A one-dimensional cluster A₃B₂ with contact forces

The real line holds three bosons A of mass 2 and two bosons B of mass 1. H = Σpᵢ²/2mᵢ + Σgᵢⱼδ(xᵢ − xⱼ) over ten pairs (ħ = 1), where g(AA) = −1, g(AB) = −2 and g(BB) = −3. Is A₃B₂ stable, and where is the bottom E of its spectrum?

Decimal bounds, including those on the margin of stability, are rounded outwards (lower ones down, upper ones up). Percentages come from the printed bounds.

A pair of reduced mass μ has the cusp exp(−κ|x|), with κ = −μg: κ(AA) = 1 × 1 = 1, κ(AB) = 2 × 2/3 = 4/3 and κ(BB) = 3 × 1/2 = 3/2. So A₂ is bound at −½ × 1 × 1 = −1/2, AB is bound at −½ × 4/3 × 2 = −4/3 and B₂ is bound at −½ × 3/2 × 3 = −9/4.

Hall–Post: the internal kinetic energy is the sum of the pairs' relative ones with weights (mᵢ + mⱼ)/8, and each weight divides that pair's energy. That gives E ≥ −3 × (1/2)/(1/2) − 6 × (4/3)/(3/8) − (9/4)/(1/4) = −100/3 ≥ −33.3334.

Barta: E is at least the least Hψ/ψ of any positive ψ. The product ψ of the ten cusps cancels every δ, and decays in each gap at the rate a = Σκ of the pairs spanning it. With vᵢ = −∂ᵢ ln ψ/mᵢ, the six orderings up to reflection have
ordering | a | v | Hψ/ψ = −Σ½mv² | probability, rounded to sum to 1
AAABB | 14/3, 22/3, 8, 11/2 | −7/3, −4/3, −1/3, 5/2, 11/2 | −49/9 − 16/9 − 1/9 − 25/8 − 121/8 = −307/12 | 0.1844
AABAB | 14/3, 22/3, 15/2, 11/2 | −7/3, −4/3, −1/6, 1, 11/2 | −49/9 − 16/9 − 1/72 − 1 − 121/8 = −841/36 | 0.1966
AABBA | 14/3, 22/3, 15/2, 14/3 | −7/3, −4/3, −1/6, 17/6, 7/3 | −49/9 − 16/9 − 1/72 − 289/72 − 49/9 = −601/36 | 0.2318
ABAAB | 14/3, 15/2, 15/2, 11/2 | −7/3, −17/6, 0, 1, 11/2 | −49/9 − 289/72 − 1 − 121/8 = −307/12 | 0.1923
ABABA | 14/3, 15/2, 15/2, 14/3 | −7/3, −17/6, 0, 17/6, 7/3 | −49/9 − 289/72 − 289/72 − 49/9 = −227/12 | 0.1133
BAAAB | 11/2, 15/2, 15/2, 11/2 | −11/2, −1, 0, 1, 11/2 | −121/8 − 1 − 1 − 121/8 = −129/4 | 0.0816
The least value, in BAAAB, proves E ≥ −129/4 = −32.2500. The probabilities go as 1/Πa, halved for ABABA and BAAAB with no separate mirror image, and averaging with their unrounded values gives E ≤ −22.8744.

The v need not be a gradient. Squaring ∂ᵢ + mᵢvᵢ proves E ≥ −max Σ½mv² whenever the separation speeds of two neighbours, before and after their exchange, add up to at least −2g: 2 for AA, 4 for AB and 6 for BB. The optimum rounds to this, with v reversed and negated in mirror images.
ordering | v | Σ½mv²
AAABB | −2.26, −1.26, −0.26, 2.29, 5.29 | 23.3769
AABAB | −2.48, −1.48, −0.02, 1.43, 5.11 | 23.44195
AABBA | −2.68, −1.68, −0.24, 2.76, 3.08 | 23.3288
ABAAB | −2.7, −2.32, 0.22, 1.22, 4.87 | 23.37645
ABABA | −2.91, −2.56, 0, 2.56, 2.91 | 23.4898
BAAAB | −4.62, −1, 0, 1, 4.62 | 23.3444
In AAABB, for instance, AA has 2 × 1 = 2, AB has 2.55 + 1.45 = 4 with AABAB and BB has 2 × 3 = 6. Hence E ≥ −23.4898.

For an upper bound, let the rate in a gap depend freely on the two groups that it separates: a = 5.2 for A–A₂B₂, 5.1 for B–A₃B, 7.7 for A₂–AB₂, 7.7 for AB–A₂B and 7.7 for B₂–A₃.
ordering | probability, rounded to sum to 1 | v | Σ½mv² | contacts Σga
AAABB | 0.2008 | −2.6, −1.25, 0, 2.6, 5.1 | 24.71 | −5.2 − 7.7 − 15.4 − 15.3 = −43.6
AABAB | 0.2008 | −2.6, −1.25, 0, 1.3, 5.1 | 23.02 | −5.2 − 15.4 − 15.4 − 10.2 = −46.2
AABBA | 0.1969 | −2.6, −1.25, 0, 2.5, 2.6 | 18.21 | −5.2 − 15.4 − 23.1 − 10.4 = −54.1
ABAAB | 0.2008 | −2.6, −2.5, 0, 1.3, 5.1 | 24.58 | −10.4 − 15.4 − 7.7 − 10.2 = −43.7
ABABA | 0.0984 | −2.6, −2.5, 0, 2.5, 2.6 | 19.77 | −10.4 − 15.4 − 15.4 − 10.4 = −51.6
BAAAB | 0.1023 | −5.1, −1.3, 0, 1.3, 5.1 | 29.39 | −10.2 − 7.7 − 7.7 − 10.2 = −35.8
The unrounded entries give E ≤ −23.1429, and sums of 3, 8 and 24 such functions, with identical particles told apart and then symmetrized, give −23.1782, −23.2182 and −23.2311 (5.5 s).

Against E ≤ −23.2311, relative gaps are 43% for Hall–Post, 39% for Barta and 0.67% for the unrounded v, whose bound is −23.3878 (20 ms). Uncertified, the optimum's multipliers (and the trial state) give probability 0.213 (0.205) to AAABB, 0.208 (0.204) to ABAAB and 0.203 (0.201) to AABAB, the trial state's three likeliest orderings, while ⟨δ⟩ is 2.50 (2.56) for AA, 2.62 (2.59) for AB and 2.62 (2.58) for BB.

The same bound on the fragments gives thresholds of at least −13.4589 for A + A₂B₂, at least −9.1142 for B + A₃B, at least −7.0652 for A₂ + AB₂, at least −5.5497 for AB + A₂B and −17/4 for B₂ + A₃. So A₃B₂ is stable, by at least 9.7722, or about 42% of |E|.